Thermal correlation of the spin-½ XYZ model on the chain at T = 12

The infinite chain has a site at each integer. Bonds join sites that differ by 1. Each site has Pauli matrices X, Y, Z, and H is the sum of −XᵢXⱼ + 2 YᵢYⱼ − 3 ZᵢZⱼ over bonds. Bound ⟨Z₁Z₂⟩, where spin 1 is on the site at 0 and spin 2 is on the site at 1, in any equilibrium state at temperature T = 12 that has all of H's symmetries.

Bounds are rounded outwards (lower ones down, upper ones up), unless marked "about". Gaps come from the printed numbers.

In equilibrium no local operator a can lower the free energy, which gives the energy–entropy balance ⟨a†[H,a]⟩/T ≥ ⟨a†a⟩ ln(⟨a†a⟩/⟨aa†⟩). The right side is convex, and so at least its tangent (1 + t)⟨a†a⟩ − c⟨aa†⟩ whenever c ≥ eᵗ.

Let spins 3 and 4 be those at positions −1 and 2. Then [H, X₁] = −4iZ₁Y₂ − 4iZ₁Y₃ − 6iY₁Z₂ − 6iY₁Z₃ and [H, Z₁] = 2iY₁X₂ + 2iY₁X₃ + 4iX₁Y₂ + 4iX₁Y₃, and so on. Symmetry, with complex conjugation, reduces the averages needed below to m₁ = ⟨Z₁Z₂⟩, m₂ = ⟨X₁X₂⟩, m₃ = ⟨Y₁Y₂⟩, m₄ = ⟨Z₂Z₃⟩, m₅ = ⟨Y₂Y₃⟩ and m₆ = ⟨X₂X₃⟩. Each inequality is scaled to whole numbers.

For a lower bound:
a = X₁X₂ − Y₁Y₂ has ⟨a†a⟩ = 2 + 2m₁, ⟨aa†⟩ = 2 + 2m₁ and ⟨a†[H,a]⟩ = 24m₁ + 4m₂ − 8m₃ + 24m₄, and with t = 0, c = 1 gives 6m₁ + m₂ − 2m₃ + 6m₄ ≥ 0.
a = −iY₂ − X₁Z₂ − iY₁ − Z₁X₂ has ⟨a†a⟩ = 4 − 4m₁ + 4m₂ + 4m₃, ⟨aa†⟩ = 4 + 4m₁ − 4m₂ + 4m₃ and ⟨a†[H,a]⟩ = −16 + 40m₁ − 8m₂ − 32m₃ − 24m₄ − 16m₅ + 8m₆, and with t = −1/8, c = 23/26 gives −101 + 809m₁ − 601m₂ − 205m₃ − 156m₄ − 104m₅ + 52m₆ ≥ 0.
a = X₂ − X₁ − iY₁Z₂ + iZ₁Y₂ has ⟨a†a⟩ = 4 − 4m₁ − 4m₂ − 4m₃, ⟨aa†⟩ = 4 + 4m₁ − 4m₂ + 4m₃ and ⟨a†[H,a]⟩ = −8 + 32m₁ + 16m₂ − 8m₃ − 24m₄ + 16m₅ − 8m₆, and with t = 1/4, c = 9/7 gives −11 + 269m₁ + 25m₂ + 199m₃ − 42m₄ + 28m₅ − 14m₆ ≥ 0.
a = −iY₂ + X₁Z₂ + iY₁ − Z₁X₂ has ⟨a†a⟩ = 4 − 4m₁ − 4m₂ − 4m₃, ⟨aa†⟩ = 4 + 4m₁ + 4m₂ − 4m₃ and ⟨a†[H,a]⟩ = −32 + 56m₁ + 40m₂ + 16m₃ − 24m₄ + 16m₅ − 8m₆, and with t = −1/4, c = 11/14 gives −53 + 227m₁ + 199m₂ + 25m₃ − 42m₄ + 28m₅ − 14m₆ ≥ 0.
Added with weights 208, 4, 5, 10, these make −989 + 8099m₁ − 81m₂ + 9m₃ − 6m₄ + 4m₅ − 2m₆ ≥ 0. As no m exceeds 1 in size, m₁ ≥ 887/8099, about 0.110.

For an upper bound:
a = X₁X₂ + Y₁Y₂ has ⟨a†a⟩ = 2 − 2m₁, ⟨aa†⟩ = 2 − 2m₁ and ⟨a†[H,a]⟩ = 24m₁ + 4m₂ − 8m₃ − 24m₄, and with t = 0, c = 1 gives 6m₁ + m₂ − 2m₃ − 6m₄ ≥ 0.
a = X₂ − X₁ + iY₁Z₂ − iZ₁Y₂ has ⟨a†a⟩ = 4 + 4m₁ − 4m₂ + 4m₃, ⟨aa†⟩ = 4 − 4m₁ − 4m₂ − 4m₃ and ⟨a†[H,a]⟩ = 8 + 32m₁ − 8m₃ + 24m₄ − 16m₅ − 8m₆, and with t = 1/2, c = 5/3 gives 2 − 15m₁ − m₂ − 20m₃ + 3m₄ − 2m₅ − m₆ ≥ 0.
a = −iY₂ − X₁Z₂ + iY₁ + Z₁X₂ has ⟨a†a⟩ = 4 + 4m₁ + 4m₂ − 4m₃, ⟨aa†⟩ = 4 − 4m₁ − 4m₂ − 4m₃ and ⟨a†[H,a]⟩ = 32 + 56m₁ + 40m₂ − 48m₃ + 24m₄ + 16m₅ + 8m₆, and with t = 1, c = 11/4 gives 17 − 43m₁ − 47m₂ − 21m₃ + 6m₄ + 4m₅ + 2m₆ ≥ 0.
a = X₂ + X₁ − iY₁Z₂ − iZ₁Y₂ has ⟨a†a⟩ = 4 + 4m₁ + 4m₂ − 4m₃, ⟨aa†⟩ = 4 − 4m₁ + 4m₂ + 4m₃ and ⟨a†[H,a]⟩ = 40 + 64m₁ + 48m₂ − 56m₃ + 24m₄ + 16m₅ + 8m₆, and with t = 3/2, c = 9/2 gives 17 − 34m₁ + 18m₂ + 35m₃ + 3m₄ + 2m₅ + m₆ ≥ 0.
Added with weights 27, 22, 7, 18, these make 469 − 1081m₁ − 11m₃ + 20m₅ + 10m₆ ≥ 0. As no m exceeds 1 in size, m₁ ≤ 510/1081, about 0.472.

Imposing this for every a on k connected sites, at 12 equally spaced t up to ±1.1, with stationarity and positive density matrices on k + 1 sites, is a semidefinite program. Gaps are relative to a 14-site cluster's uncertified 0.25.
k | shapes of k sites | unknown averages | m₁ ≥ | m₁ ≤ | gap | time
1 | 1 | 3 | −0.186 | 1.000 | 474% | 0.3 s
2 | 1 | 6 | 0.127 | 0.431 | 122% | 0.1 s
3 | 1 | 24 | 0.188 | 0.317 | 52% | 0.6 s
4 | 1 | 63 | 0.221 | 0.280 | 24% | 12 s

At k = 4, the range is [−0.975, 0.917] without the balance inequalities, [0.221, 0.808] with only the negative t, [0.162, 0.280] with only the positive t, and [0.220, 0.286] with four t up to ±0.9. Leaving out stationarity gives [0.214, 0.283]. At other temperatures, with the t spaced to suit, it is [0.061, 0.065] at T = 48, [0.120, 0.134] at T = 24, [0.340, 0.570] at T = 6 and [0.413, 0.837] at T = 3.